Building a superpotential for a potential that changes its power, one function at a time

In the continuum in three dimensions, H = −∇² + V(r) (ħ = 1, mass ½), with V(r) = 4r√(1 + r²). Bound the lowest level E with ℓ = 0 and with ℓ = 1 by factorizing H. Errors are relative to the kinetic energy.

Bounds are rounded outwards (lower ones down, upper ones up). Errors come from the printed numbers, unless stated otherwise.

For ℓ = 0 and any φ(r), let A = d/dr − 1/r + φ. On reduced radial functions H = A†A + L, where L = V + φ′ + 2φ/r − φ², so E ≥ inf L (Barta), as A†A ≥ 0. If the solution of Au = 0 has a finite norm and energy, it gives the upper bound ⟨L⟩. Maximizing inf L is a convex problem. Of 33 candidate terms, each step adds the one that does best and can be rounded and proved in interval arithmetic, with near ties going to the shorter formula. A few of the others, picked by rank, are compared with it, using unrounded and uncertified optima. The tables give each step's bounds, L at a few radii, and the time to round and prove the lower bound. Errors are measured from the middle of the node count's interval.

1. Alone, r/√(4 + r²) leaves an error of 12%. Using r/(4 + r²) instead would make it 1.3 times as large, and using r e^(−0.25r²) instead would make it 1.6 times as large. With φ = 4.73r/√(4 + r²), L = 4r√(1 + r²) + 14.19/√(4 + r²) − 22.3729r²/(4 + r²) − 4.73r²/(4 + r²)^(3/2) ≥ 7.08, tightest at r ≈ 0 and 1.1. Here u = r exp(−4.73√(4 + r²)).
2. Adding e^(−5r) removes 47% of the error. That gain would be about as large with r e^(−25r²), 92% with √(2 + r) and under 1% with r. With φ = 4.4r/√(4 + r²) + 0.06e^(−5r), L = 4r√(1 + r²) + 13.2/√(4 + r²) − 19.36r²/(4 + r²) − 4.4r²/(4 + r²)^(3/2) + 0.12e^(−5r)/r − 0.3e^(−5r) − 0.528r e^(−5r)/√(4 + r²) − 0.0036e^(−10r) ≥ 7.25, tightest at r ≈ 0.19 and 0.88. Here u = r exp(0.012e^(−5r) − 4.4√(4 + r²)).
3. Adding r e^(−0.25r²) removes 61% of the error. That gain would be 92% as large with r, 19% with a constant and under 1% with 1/r. With φ = 6.5r/√(4 + r²) + 0.2e^(−5r) − 1.052r e^(−0.25r²), φ′ = 26/(4 + r²)^(3/2) − e^(−5r) + 0.526(r² − 2)e^(−0.25r²) and L ≥ 7.367, tightest at r ≈ 0.30 and 1.1.
4. Adding e^(−r) removes 97% of the error. That gain would be about as large with 1/(0.5 + r). With φ = 7.31r/√(4 + r²) − 0.1097e^(−5r) − 1.568r e^(−0.25r²) + 0.1099e^(−r), φ′ = 29.24/(4 + r²)^(3/2) + 0.5485e^(−5r) + 0.784(r² − 2)e^(−0.25r²) − 0.1099e^(−r) and L ≥ 7.4412, tightest at r ≈ 0.38 and 0.88.
5. Adding r e^(−4r²) removes 55% of the error. That gain would be 59% as large with r/(0.25 + r²). With φ = 7.28r/√(4 + r²) − 0.096e^(−5r) − 1.545r e^(−0.25r²) + 0.096e^(−r) + 0.01814r e^(−4r²), φ′ = 29.12/(4 + r²)^(3/2) + 0.48e^(−5r) + 0.7725(r² − 2)e^(−0.25r²) − 0.096e^(−r) + 0.01814(1 − 8r²)e^(−4r²) and L ≥ 7.44234, tightest at r ≈ 0.29 and 0.73.

A validated node count gives 7.44328239 < E < 7.44328241, with a kinetic energy near 3.14.
step | lower | error | upper | error | L(0.1) | L(0.43) | L(0.75) | L(1.1) | L(2) | time
1 | 7.08 | 12% | 7.4529 | 0.31% | 7.43 | 7.72 | 7.36 | 7.08 | 10.88 | 40 ms
2 | 7.25 | 6.2% | 7.477 | 1.1% | 7.47 | 7.36 | 7.28 | 7.38 | 12.10 | 60 ms
3 | 7.367 | 2.4% | 7.44410 | 0.026% | 8.692 | 7.418 | 7.443 | 7.368 | 8.638 | 0.1 s
4 | 7.4412 | 0.066% | 7.4432880 | 0.00018% | 7.4928 | 7.4415 | 7.4419 | 7.4428 | 7.5308 | 0.3 s
5 | 7.44234 | 0.030% | 7.4432902 | 0.00025% | 7.4540 | 7.44274 | 7.44235 | 7.44304 | 7.562 | 0.4 s

Refitting without one term multiplies the final unrounded error by 250 (r/√(4 + r²)), 7.2 (e^(−5r)), 75 (r e^(−0.25r²)), 11 (e^(−r)) and 2.1 (r e^(−4r²)). At step 3 the dual optimum (uncertified), the lowest-energy distribution that these terms can't rule out, puts probabilities 0.4442 and 0.5558 at r ≈ 0.3034 and 1.107. Its ⟨r⟩ ≈ 0.750 and ⟨V⟩ ≈ 4.23 compare with the true 0.778 and 4.30.

For ℓ = 1, L = V + φ′ + 4φ/r − φ².

1. Alone, r e^(−0.2r) leaves an error of 7.3%. Using r/√(4 + r²) instead would make it 1.1 times as large, and using r e^(−0.04r²) instead would make it 1.1 times as large. With φ = 2.5r e^(−0.2r), L = 4r√(1 + r²) + 12.5e^(−0.2r) − 0.5r e^(−0.2r) − 6.25r²e^(−0.4r) ≥ 11.26, tightest at r ≈ 1.1.
2. Adding r/(4 + r²) removes 93% of the error. That gain would be 94% as large with r e^(−0.25r²). With φ = 4.4r e^(−0.2r) − 7.694r/(4 + r²), L = 4r√(1 + r²) + 22e^(−0.2r) − 0.88r e^(−0.2r) − 19.36r²e^(−0.4r) − 38.47/(4 + r²) + 67.7072r²e^(−0.2r)/(4 + r²) − 43.809636r²/(4 + r²)² ≥ 11.608, tightest at r ≈ 0.90 and 1.5.
3. Adding r e^(−4r²) removes 67% of the error. That gain would be 94% as large with r. With φ = 4.42r e^(−0.2r) − 7.799r/(4 + r²) − 0.103r e^(−4r²), φ′ = 0.884(5 − r)e^(−0.2r) + 7.799(2 + r)(r − 2)/(4 + r²)² + 0.103(8r² − 1)e^(−4r²) and L ≥ 11.6243, tightest at r ≈ 0.89 and 1.5.

A validated node count gives 11.63233 < E < 11.63234, with a kinetic energy near 5.12.
step | lower | error | upper | error | L(0.3) | L(0.69) | L(1) | L(1.4) | L(2) | time
1 | 11.26 | 7.3% | u ∉ L² | – | 12.38 | 11.68 | 11.29 | 11.56 | 14.36 | 30 ms
2 | 11.608 | 0.48% | u ∉ L² | – | 11.939 | 11.632 | 11.611 | 11.612 | 11.806 | 70 ms
3 | 11.6243 | 0.16% | u ∉ L² | – | 11.6290 | 11.6290 | 11.6260 | 11.6278 | 11.810 | 0.1 s

At step 2 the dual optimum (uncertified), the lowest-energy distribution that these terms can't rule out, puts probabilities 0.728 and 0.272 at r ≈ 0.864 and 1.57. Its ⟨r⟩ ≈ 1.06 and ⟨V⟩ ≈ 6.50 compare with the true 1.05 and 6.51.